The number of promoted electrons in SiP⁻ from energy bounds alone

SiP⁻ has a bond of 2.01 Å, with z pointing from Si to P. Ĥ is the Coulomb Hamiltonian of 10 electrons (20 more are frozen) in 8 orbitals: 7σ² 8σ² 9σ² 3π⁴ of Hartree–Fock (RHF) in aug-cc-pVDZ, and the span of their 3 most occupied MP2 natural virtuals. Its rounded integrals define a finite-basis problem, not the continuum one. Energies are in mEh, with totals counted from E(RHF) = −629.673 Eh. The Fock levels are 7σ −580 (66% on P), 8σ −302 (56% on Si), 9σ −130 (55% on Si), 3π −106 (65% on P), 4π 303 (59% on Si) and 10σ 561 (53% on Si). Percentages are uncertified weights of orbitals on atoms and, below, of vectors in excitations i → a of the RHF determinant (only the largest are listed).

ψ is the lowest of 328 ¹A₁ states (in C₂v), and A is the number of promoted electrons, the total occupation of the orbitals that RHF leaves empty. Operators are projected on these states. Enclose ⟨A⟩ in ψ from the concavity of the lowest energy of Ĥ + λA, using a sharp floor under the second level and these trial states, found anew at each λ in fixed orbitals: configuration interaction truncated by excitation rank. Bounds are rounded outwards. Widths are taken from the printed bounds; other table entries, intermediate steps and diagnostics use unrounded values.

As exceptions, the worked example's bounds on ⟨A⟩, its δ, each λ* and ratios quoted in the text come from the printed numbers. The Ritz bound U is rounded up, and Temple's L down.

The RHF value is 0. A's spectrum lies between A₋ = 0 and A₊ = 6. With ψ as a trial state, the lowest ¹A₁ level of Ĥ + λA obeys E₀(λ) ≤ E₀(0) + λ⟨A⟩. So ⟨A⟩ is enclosed by a Ritz bound U ≥ E₀(0) and Temple's L = E − σ²/(β − E) ≤ E₀(±λ), where E and σ are a trial state's mean energy and spread. β is the second level (at λ = 0, 95% 3π → 4π) rounded down, and is proved by an untimed Cholesky factorization after lifting the lowest state. λ is in mEh.

CISDTQ (251 functions) has U = −72.38. At λ = 100, L = −58.443 − 14.406²/(218 + 58.443) ≈ −59.20, so ⟨A⟩ ≥ (−59.20 + 72.38)/100 ≈ 0.13. At λ = −50, L = −82.875 − 26.054²/(56 + 82.875) ≈ −87.77, so ⟨A⟩ ≤ (−72.38 + 87.77)/50 ≈ 0.31.
λ | E | σ | β | L | ⟨A⟩
−200 | −203.20 | 49.5 | −164 | −265.70 | ≤ 0.97
−100 | −98.52 | 33.4 | 0 | −109.87 | ≤ 0.38
−50 | −82.87 | 26.1 | 56 | −87.77 | ≤ 0.31
−20 | −76.17 | 22.8 | 89 | −79.31 | ≤ 0.35
0 | −72.39 | 20.9 | 111 | −74.77 | –
20 | −69.01 | 19.3 | 133 | −70.86 | ≥ 0.07
50 | −64.58 | 17.2 | 165 | −65.87 | ≥ 0.13
100 | −58.44 | 14.4 | 218 | −59.20 | ≥ 0.13
200 | −49.31 | 10.6 | 323 | −49.61 | ≥ 0.11
500 | −33.89 | 5.22 | 631 | −33.94 | ≥ 0.07

Summed over excited states, the uncertified curvature −E₀″(0) is χ = 2×0.164²/309 (85% 3π² → 4π²) + 2×0.187²/530 (53% 9σ 3π → 4π 10σ) + 2×0.166²/607 (50% 8σ → 10σ) + 2×0.225²/948 (27% 9σ² → 10σ²) + … ≈ 0.00107. If the uncertainty δ = U − L(0) = 2.39 and χ stayed constant, ±λ would give a width of 2δ/λ + χλ, which is least, 0.14, at λ* = √(4.78/0.00107) ≈ 67. Of the actual 0.18, rounding aside, about 55% comes from the errors of L, 41% from curvature and the rest from the error of U.

For each trial space, trying round λ in a range set by λ*, the excitation gap and A's spread, and with the width in units of 0.181, the distance from RHF's 0 to the uncertified true 0.181:
trial | dimension | ms each | δ | λ* | best λ tried | lower | upper | width
RHF | 1 | <0.1 | 610 | 1100 | 500, −50 | A₋ | A₊ | 33
CISD | 44 | 0.3 | 52 | 310 | 500, −100 | 0.0 | 1.9 | 10
CISDT | 127 | 0.8 | 39 | 270 | 500, −100 | 0.0 | 1.5 | 8.3
CISDTQ | 251 | 4 | 2.4 | 67 | 100, −50 | 0.13 | 0.31 | 0.99
CISDTQ5 | 309 | 7 | 0.72 | 37 | 50, −20 | 0.149 | 0.240 | 0.50

From CISDTQ to CISDTQ5, δ shrinks 3.3-fold and the width 2.0-fold. Every other configuration has A ≥ 1, so the RHF determinant has a weight of at least 0.760 in ψ. The largest changes of occupation from RHF are 8σ −0.018, 9σ −0.023, 3π −0.133, 4π +0.151 and 10σ +0.029 (uncertified).

Varying Si–P, with new orbitals but λ kept near its best value above, CISDTQ5 gives:
Si–P | RHF value | β − U | δ | λ | lower | upper
1.70 Å | 0 | 248 | 0.19 | ±20 | 0.105 | 0.137
2.01 Å | 0 | 184 | 0.72 | 50, −20 | 0.149 | 0.240
2.40 Å | 0 | 126 | 2.9 | 50, −20 | 0.22 | 0.55
2.70 Å | 0 | 98 | 6.2 | 50, −20 | 0.31 | 0.98
3.20 Å | 0 | 79 | 3.9 | ±20 | 0.56 | 1.22